Free energy of the three-state Potts model with couplings of both signs on the stacked trellis lattice with two types of bond

The infinite stacked trellis lattice has sites A and B in each cell (x,y,z). With a bare letter meaning cell 0, the bonds of type 1 are the translates of A–A(0,0,1), A–B, A–B(−1,0,0), A–B(0,−1,0) and B–B(0,0,1); those of type 2 are the translates of A–A(1,0,0) and B–B(1,0,0). Each site has one of the colours a, b, c, and δᵢⱼ is 1 for equal colours and 0 otherwise. The Boltzmann weight has a factor (3/2)^δᵢⱼ for each bond of type 1 and (1/2)^δᵢⱼ for each bond of type 2. Z sums these weights on a box of N sites with free boundaries. Bound p = lim (ln Z)/N, which is −βf per site.

Bounds are rounded outwards (lower ones down, upper ones up). Gaps and percentages come from the printed numbers.

The best product state found is uniform. By Gibbs–Bogoliubov, p is at least any state's entropy plus its mean log weight, here ln 3 + (5/6) ln(3/2) + (1/3) ln(1/2), so p ≥ 1.2054.

Order the sites by z, then y, then x, then letter, and write the weight as a product of one factor W per site, which depends on that site and on a few earlier ones, its shield. Summing over the last site turns its W into a number R(shield), and so on backwards, so each site multiplies Z by between min R and max R. Moving a positive factor from some sites in one W to their translates in another leaves p unchanged, and can make R more even. Each site is numbered 0, and its shield 1, 2, … is the first k of its list, but always includes those before the semicolon, with which it interacts.
A: B(−1,0,0), A(−1,0,0), B(0,−1,0), A(0,0,−1); B(1,−1,0), A(1,0,−1), B(0,0,−1), B(1,0,−1), B(2,−1,0), A(2,0,−1)
B: A, B(−1,0,0), B(0,0,−1); B(1,0,−1), B(1,−1,0), A(1,0,−1), A(0,1,−1), B(2,−1,0), A(2,0,−1), A(1,1,−1)
Shield states are listed up to permuting the colours.

With nothing moved, only the sites that interact with site 0 matter.
A: W = (3/2)^(δ₀₁ + δ₀₃ + δ₀₄) · (1/2)^δ₀₂, so R(aaaa) = 27/16 + 2 = 59/16, R(aaab) = R(aaba) = R(abbb) = 9/8 + 3/2 + 1 = 29/8, R(aabb) = R(abab) = R(abba) = 3/4 + 9/4 + 1 = 4, R(aabc) = R(abbc) = R(abcb) = 3/4 + 2×3/2 = 15/4, R(abaa) = 27/8 + 1/2 + 1 = 39/8, R(abac) = R(abca) = R(abcc) = 9/4 + 1/2 + 3/2 = 17/4.
B: W = (3/2)^(δ₀₁ + δ₀₃) · (1/2)^δ₀₂, so R(aaa) = 9/8 + 2 = 25/8, R(aab) = R(abb) = 3/4 + 3/2 + 1 = 13/4, R(aba) = 9/4 + 1/2 + 1 = 15/4, R(abc) = 2×3/2 + 1/2 = 7/2.
Hence 29/8 × 25/8 ≤ e^(2p) ≤ 39/8 × 15/4, and 1.213 ≤ p ≤ 1.453.

At k = 3, move factors from 1,2 of B to 0,1 of A.
A: W = (3/2)^(δ₀₁ + δ₀₃ + δ₀₄) · (1/2)^δ₀₂ · (5/6)^δ₀₁, so R(aaaa) = 109/32, R(aaab) = R(aaba) = 55/16, R(aabb) = R(abac) = R(abca) = 31/8, R(aabc) = R(abab) = R(abba) = 29/8, R(abaa) = 45/16 + 1/2 + 1 = 69/16, R(abbb) = 5/4 + 9/8 + 1 = 27/8, R(abbc) = R(abcb) = 7/2, R(abcc) = 4.
B: W = (3/2)^(δ₀₁ + δ₀₃) · (1/2)^δ₀₂ · (6/5)^δ₁₂, so R(aaa) = R(aba) = 27/20 + 2×6/5 = 15/4, R(aab) = 9/10 + 9/5 + 6/5 = 39/10, R(abb) = 3/2 + 3/4 + 1 = 13/4, R(abc) = 2×3/2 + 1/2 = 7/2.
Hence 27/8 × 13/4 ≤ e^(2p) ≤ 69/16 × 39/10, and 1.197 ≤ p ≤ 1.412.

At k = 5, move factors from 1,2 of A to 0,1 of B; 1,3 of A to 0,5 of B; 1,2 of B to 0,1 of A; 1,5 of B to 0,5 of A and 2,3 of B to 0,4 of B.
A: W = (3/2)^(δ₀₁ + δ₀₃ + δ₀₄) · (1/2)^δ₀₂ · (15/14)^δ₁₂ · (12/13)^δ₁₃ · (9/10)^δ₀₁ · (41/40)^δ₀₅. The 41 sums run from R(aaabc) = 1.001 + 1.484 + 1.014 = 3.499 to R(aabbb) = 0.7232 + 2.4710 + 1.0714 ≈ 4.266.
B: W = (3/2)^(δ₀₁ + δ₀₃) · (1/2)^δ₀₂ · (14/15)^δ₀₁ · (13/12)^(−δ₀₄ + δ₀₅ + δ₂₃) · (10/9)^δ₁₂ · (40/41)^δ₁₅. The 41 sums run from R(abcaa) = 1.366 + 0.488 + 1.463 = 3.317 to R(aaabc) = 1.264 + 1.111 + 1.304 = 3.679.
Hence, rounding outwards, 3.498 × 3.317 ≤ e^(2p) ≤ 4.266 × 3.680, and 1.225 ≤ p ≤ 1.377.

Next, arbitrary moved factors are optimized for each side separately, the lower one by a local search. The upper bound is then the Markov entropy decomposition, which replaces the entropy per site by that of a site given its shield. Gaps are relative to Δ = p − 1.2055, the gain over uniformly random states, which is 0.0935 at the midpoint of the best bounds.
k | shield states | p ≥ | p ≤ | gap/Δ | time
3 | 19 | 1.226 | 1.379 | 164% | 0.05 s
4 | 28 | 1.241 | 1.373 | 141% | 0.06 s
5 | 82 | 1.250 | 1.350 | 107% | 0.07 s
6 | 244 | 1.267 | 1.345 | 83% | 0.1 s
7 | 730 | 1.277 | 1.317 | 43% | 0.3 s
8 | 2,188 | 1.281 | 1.316 | 37% | 0.9 s
9 | 6,562 | 1.284 | 1.315 | 33% | 4 s
10 | 19,684 | 1.287 | 1.311 | 26% | 23 s

Adding B(0,0,−1) for A and A(0,1,−1) for B at k = 7 divides the gap by 2.0, while adding B(2,−1,0) for A and A(2,0,−1) for B at k = 9 removes 11% of it. The Bethe approximation, 1.3017, is not excluded by the bounds. At k = 6, the upper bound is 1.453 with nothing moved, no better with one-site factors, 1.347 with pairs and 1.345 with triples, as with all factors.

The local distribution that attains the k = 10 upper bound has, uncertified, ⟨δᵢⱼ⟩ = 0.445 on type 1 and ⟨δᵢⱼ⟩ = 0.180 on type 2, against 0.333 and 0.333 in the product state. With the weight (1/2)^(δᵢⱼ) changed to w^(δᵢⱼ), w = 1/3 gives p ≤ 1.252 and w = 3/4 gives p ≤ 1.511. As p is convex in ln w, with slope ⟨δᵢⱼ⟩ on type 2, chords to p ≥ 1.287 prove 0.08 ≤ ⟨δᵢⱼ⟩ ≤ 0.56, averaged over bonds of type 2.